The best shape of cluster for the t–J model on a chain with four-rings, hexagons and four sites per cell at n = 3/4

Spin-½ electrons move on an infinite one-dimensional lattice with sites A, B, C and D in each cell, and the operators c are projected so that no site is doubly occupied. Each cell's bonds, with the far end's cell offset in brackets, are of three types:
  α: A–B, C–D
  β: A–C, B–D
  γ: B–D(1), C–A(1)
Each site has three bonds.

  H = Σ_bonds [−t T_ij + J(S_i·S_j − (1/4) n_i n_j)],

with T_ij = Σ_σ (c†_iσ c_jσ + h.c.), n_i = n_i↑ + n_i↓ and S_i the spin at i. Here t = 1 and J = 0.5. There are n = 3/4 electrons per site, or 3 per cell, and e is the ground-state energy per site.

Which of these clusters of eight sites gives the highest lower bound on e? Sites are named by position, so B1 is site B of cell 1.
  (a) B0 B1 D1 C2 D2 A3 B3 D4
  (b) B0 C0 A1 B1 D1 B2 D2 D3
  (c) A0 B0 C0 A1 B1 C1 A2 D2
  (d) A0 B0 C0 D0 A1 B1 B2 D2
  (e) A0 B0 A1 B1 C1 D1 A2 B2
  (f) B0 C0 A1 B1 C1 D1 A2 D2
  (g) A0 B0 C0 A1 B1 C1 D1 A2
  (h) A0 B0 C0 A1 B1 C1 D1 D2
  (i) A0 B0 C0 D0 A1 B1 C1 D1

Bounds are rounded outwards (lower ones down, upper ones up). Gaps come from the printed numbers.

Averaging a ground state over the lattice's symmetries keeps its energy and gives equivalent terms equal means. All sites are equivalent. So if a cluster operator h has the same total coefficient, for each type of term, as one cell of H − μ Σ n_i, then 4e − 3μ = ⟨h⟩, which is at least the lowest level λ of h over all sectors of particle number and Sᶻ. Each bound has its own best μ, and a cluster's means refer to a mixture of the lowest states of h with the right density. A cell has two α bonds, two β bonds and two γ bonds, so with the sites numbered as listed, equal weights are:
cluster | bonds | shape | weight of a bond (α, β, γ) | of a site
(a) | α 45 67, β 23, γ 13 25 46 78 | path | 1, 2, 1/2 | 1/2
(b) | α 34, β 45 67, γ 15 23 47 68 | tree | 2, 1, 1/2 | 1/2
(c) | α 12 45, β 13 46, γ 34 58 67 | tree | 1, 1, 2/3 | 1/2
(d) | α 12 34 56, β 13 24 78, γ 35 68 | 4-ring, four dangling sites | 2/3, 2/3, 1 | 1/2
(e) | α 12 34 56 78, β 35 46, γ 26 57 | 4-ring, four dangling sites | 1/2, 1, 1 | 1/2
(f) | α 34 56, β 35 46, γ 16 23 48 57 | 4-ring, four dangling sites | 1, 1, 1/2 | 1/2
(g) | α 12 45 67, β 13 46 57, γ 27 34 68 | 4-ring, two 6-rings, one dangling site | 2/3, 2/3, 2/3 | 1/2
(h) | α 12 45 67, β 13 46 57, γ 27 34 58 | 4-ring, two 6-rings, one dangling site | 2/3, 2/3, 2/3 | 1/2
(i) | α 12 34 56 78, β 13 24 57 68, γ 28 35 | two 4-rings, four 6-rings | 1/2, 1/2, 1 | 1/2

Upper bounds come from trial states. Uncorrelated sites, filled at random, have energy −27/256. A Fermi sea with one fixed spin direction on each site (hardly any net spin) gives e ≤ −0.5703. Matrix-product states of bond dimension 16, 40 and 100 give e ≤ −0.7741, −0.7786 and −0.7791. A gap is the distance from a lower bound to −0.7791, relative to the energy −27/256 + 0.7791 ≈ 0.6736 gained over the uncorrelated sites.

Each bound is at its best μ. N lists the particle numbers in one optimal mixture, with uncertified probabilities.
cluster | equal weights | optimized weights | gap | N | seconds
(a) | −1.0790 | −0.9893 | 31% | 5 (0.025), 6 (0.950), 7 (0.025) | 0.8
(b) | −1.0539 | −0.9157 | 20% | 5 (0.02), 6 (0.96), 7 (0.02) | 2
(c) | −1.0128 | −0.9152 | 20% | 6 | 2
(d) | −0.9222 | −0.8709 | 14% | 5 (0.05), 6 (0.90), 7 (0.05) | 2
(e) | −0.9718 | −0.8590 | 12% | 4 (0.05), 6 (0.84), 7 (0.11) | 0.9
(f) | −0.9194 | −0.8409 | 9.2% | 6 | 0.3
(g) | −0.8746 | −0.8280 | 7.3% | 5 (0.017), 6 (0.966), 7 (0.017) | 1
(h) | −0.8746 | −0.8280 | 7.3% | 5 (0.017), 6 (0.966), 7 (0.017) | 1
(i) | −0.8577 | −0.8271 | 7.1% | 6 | 0.3

Cluster (i) is best either way. Here a cluster with more bonds always gives the better optimized bound. Reweighting helps (b) most, by 0.1382.

The weights of (a), at μ = 1.31, round to
  h = −1.56 T_45 − 0.44 T_67 − 2 T_23 − 0.33 T_13 − 1.04 T_25 − 0.59 T_46 − 0.04 T_78 + 0.78 S_4·S_5 + 0.22 S_6·S_7 + S_2·S_3 + 0.12 S_1·S_3 + 0.66 S_2·S_5 + 0.24 S_4·S_6 − 0.02 S_7·S_8 − 0.17 n_4 n_5 − 0.08 n_6 n_7 − 0.25 n_2 n_3 − 0.16 n_1 n_3 − 0.08 n_2 n_5 + 0.11 n_4 n_6 − 0.12 n_7 n_8 − 0.03 n_1 − 1.38 n_2 − 0.99 n_3 − 1.09 n_4 − 1.12 n_5 − 0.6 n_6 − 0.11 n_7 + 0.08 n_8.
With 0, 1, 2, … electrons the lowest levels are about 0.00, −3.63, −6.30, −7.28, −7.75, −7.884, −7.887, −7.891, −7.56. The proved minimum gives e ≥ [−7.8915 + 1.31 × 3]/4 ≥ −0.9904. A separate certificate, not shown, has less rounded coefficients, and its own minimum over all particle numbers gives −0.9893.

For (i), at μ = 1.03, h is the sum over rows of the coefficient times the average of the operators.
operators | equal share | mean at equal shares (uncertified) | optimized coefficient, rounded
n_i, total −4.12:
  n_1, n_4, n_6, n_7 | 1/2 | 0.86 | −1.28
  n_2, n_3, n_5, n_8 | 1/2 | 0.64 | −2.84
The terms that leave no choice add −2(T_12 + T_34 + T_56 + T_78)/4 − 2(T_13 + T_24 + T_57 + T_68)/4 − 2(T_28 + T_35)/2 + (S_1·S_2 + S_3·S_4 + S_5·S_6 + S_7·S_8)/4 − 0.25(n_1 n_2 + n_3 n_4 + n_5 n_6 + n_7 n_8)/4 + (S_1·S_3 + S_2·S_4 + S_5·S_7 + S_6·S_8)/4 − 0.25(n_1 n_3 + n_2 n_4 + n_5 n_7 + n_6 n_8)/4 + (S_2·S_8 + S_3·S_5)/2 − 0.25(n_2 n_8 + n_3 n_5)/2.
The levels are about 0.00, −2.23, −4.16, −5.11, −5.85, −6.33, −6.398, −6.29, −6.10. The proved minimum gives e ≥ [−6.3983 + 1.03 × 3]/4 ≥ −0.8271. Equal weights let ⟨n_1⟩ exceed ⟨n_2⟩ by 0.22, and the optimum brings both to about 0.75.

The gap 0.0480 of (i) splits among the terms of H by the difference of their uncertified means:
term | coefficient per site | mean in the bound | in the best trial state | part of the gap
T_ij on α bonds | −0.5 | 0.380 | 0.360 | 0.010
T_ij on β bonds | −0.5 | 0.380 | 0.360 | 0.010
T_ij on γ bonds | −0.5 | 0.460 | 0.411 | 0.025
S_i·S_j on α bonds | 0.25 | −0.128 | −0.210 | −0.021
n_i n_j on α bonds | −0.0625 | 0.525 | 0.538 | −0.001
S_i·S_j on β bonds | 0.25 | −0.128 | −0.210 | −0.021
n_i n_j on β bonds | −0.0625 | 0.525 | 0.538 | −0.001
S_i·S_j on γ bonds | 0.25 | −0.223 | −0.037 | 0.047
n_i n_j on γ bonds | −0.0625 | 0.513 | 0.520 | −0.0004

Two shapes can share H, each adding its own λ. Pairing (i) with (g) gives −0.8267 and with (h) −0.8267, and pairing it with (a), (b), (c), (d), (e) or (f) gains nothing at this precision.

Result: −0.8267 ≤ e ≤ −0.7791, a gap of 7.1%. The lower bound comes from pairing (i) with (g), by a separate certificate that is not shown. The best mean-field energy found, −0.5703, is too high by 0.2088 to 0.2564.

With J set to zero, the optimized bounds become (a) −0.7011, (b) −0.6793, (c) −0.6784, (d) −0.6661, (e) −0.6455, (f) −0.6245, (g) −0.6316, (h) −0.6316 and (i) −0.6405, so now (f) is best.